The band edge of a layered potential

(a) A particle on the line has H = −d²/dx² + V (ħ²/2m = 1). V is periodic, and each period has layers of widths w = (1, 1/4, 1/2) and heights h = (0, 2, 1). Enclose the bottom E₀ of the spectrum.
(b) As in (a), with h = (0, 2, 3).
(c) As in (a), with h = (0, 2, 8).

Bounds are rounded outwards (lower ones down, upper ones up), the free gap is rounded down, and the rank-one test's sum is rounded up. Percentages come from the rounded numbers as printed.

(a) The bottom belongs to a periodic function, and H ≥ V + W′ − W² for any W. The mean of V is μ = (1/2 + 1/2)/(7/4) = 4/7, an upper bound. With W′ = μ − V, W passes the interfaces at 0, 4/7, 3/14, 0 plus a constant, so centring it gives E₀ ≥ 4/7 − (2/7)² = 24/49 > 0.489795.

On one period −d²/dx² ≥ Δ(1 − |1⟩⟨1|), with Δ ≤ 4π²/(Σw)², the free gap, and |1⟩ the normalized constant. By Cauchy–Schwarz, H ≥ E if E < Δ and Σw/(h + Δ − E) ≤ Σw/Δ. Here 64π²/49 > 25/2 = Δ, and E = 53/100 passes the rank-one test: 100/1197 + 25/1397 + 50/1297 ≤ 0.139989 ≤ 7/50. So E₀ ≥ 53/100 = 0.53.

For an upper bound let g be periodic with mean zero and g″ = V − μ, so that ∫Vg = −∫g′². At depth t in each layer, the first-order correction is
  g = 1/224 + t/4 − 2t²/7: ∫g′² = 67/2352, ∫g² = 1303/752640
  g = −1/32 − 9t/28 + 5t²/7: ∫g′² = 73/9408, ∫g² = 499/602112
  g = −15/224 + t/28 + 3t²/14: ∫g′² = 19/1568, ∫g² = 221/215040
In all ∫g′² = 65/1344, ∫g² = 1543/430080 and ∫(V − μ)g² = 239/376320. So 1 + g gives E₀ ≤ 4/7 + (−65/1344 + 239/376320)/(7/4 + 1543/430080) < 0.544212.

So 0.530000 ≤ E₀ ≤ 0.544212, a gap of 52% of the depth below V's mean (0.0272). Numerically (uncertified) E₀ ≈ 0.5441981. On the same scale the lower bounds 0.489795 and 0.530000 miss it by 200% and 52%, and the upper bounds 0.571429 and 0.544212 by 100% and 0.051%.

(b) The mean of V is μ = (1/2 + 3/2)/(7/4) = 8/7, an upper bound. With W′ = μ − V, W passes the interfaces at 0, 8/7, 13/14, 0 plus a constant, so centring it gives E₀ ≥ 8/7 − (4/7)² = 40/49 > 0.816.

Here 64π²/49 > 25/2 = Δ, and E = 1 passes the rank-one test: 2/23 + 1/54 + 1/29 ≤ 0.139958 ≤ 7/50. So E₀ ≥ 1.

At depth t in each layer, the first-order correction is
  g = −9/224 + 17t/28 − 4t²/7: ∫g′² = 37/336, ∫g² = 5447/752640
  g = −1/224 − 15t/28 + 3t²/7: ∫g′² = 3/64, ∫g² = 1221/1003520
  g = −25/224 − 9t/28 + 13t²/14: ∫g′² = 31/672, ∫g² = 10427/1505280
In all ∫g′² = 13/64, ∫g² = 63/4096 and ∫(V − μ)g² = 101/17920. So 1 + g gives E₀ ≤ 8/7 + (−13/64 + 101/17920)/(7/4 + 63/4096) < 1.031.

So 1.000 ≤ E₀ ≤ 1.031, a gap of 28% of the depth below V's mean (0.112). Numerically (uncertified) E₀ ≈ 1.0308. On the same scale the lower bounds 0.816 and 1.000 miss it by 192% and 28%, and the upper bounds 1.143 and 1.031 by 100% and 0.18%.

(c) The mean of V is μ = (1/2 + 4)/(7/4) = 18/7, an upper bound. With W′ = μ − V, W passes the interfaces at 0, 18/7, 19/7, 0 plus a constant, so centring it gives E₀ ≥ 18/7 − (19/14)² = 143/196 > 0.729.

Here 64π²/49 > 25/2 = Δ, and E = 9/5 passes the rank-one test: 10/107 + 5/254 + 5/187 ≤ 0.13989 ≤ 7/50. So E₀ ≥ 9/5 = 1.8.

At depth t in each layer, the first-order correction is
  g = −17/112 + 3t/2 − 9t²/7: ∫g′² = 117/196, ∫g² = 2621/62720
  g = 1/16 − 15t/14 − 2t²/7: ∫g′² = 769/2352, ∫g² = 2407/752640
  g = −25/112 − 17t/14 + 19t²/7: ∫g′² = 373/1176, ∫g² = 2509/53760
In all ∫g′² = 139/112, ∫g² = 657/7168 and ∫(V − μ)g² = 2259/15680. So 1 + (4/5)g gives E₀ ≤ 18/7 + (−417/350 + 2259/24500)/(7/4 + 657/11200) = 29622/15085 < 1.964.

So 1.800 ≤ E₀ ≤ 1.964, a gap of 27% of the depth below V's mean (0.612). Numerically (uncertified) E₀ ≈ 1.9590. On the same scale the lower bounds 0.729 and 1.800 miss it by 201% and 26%, and the upper bounds 2.572 and 1.964 by 100% and 0.82%.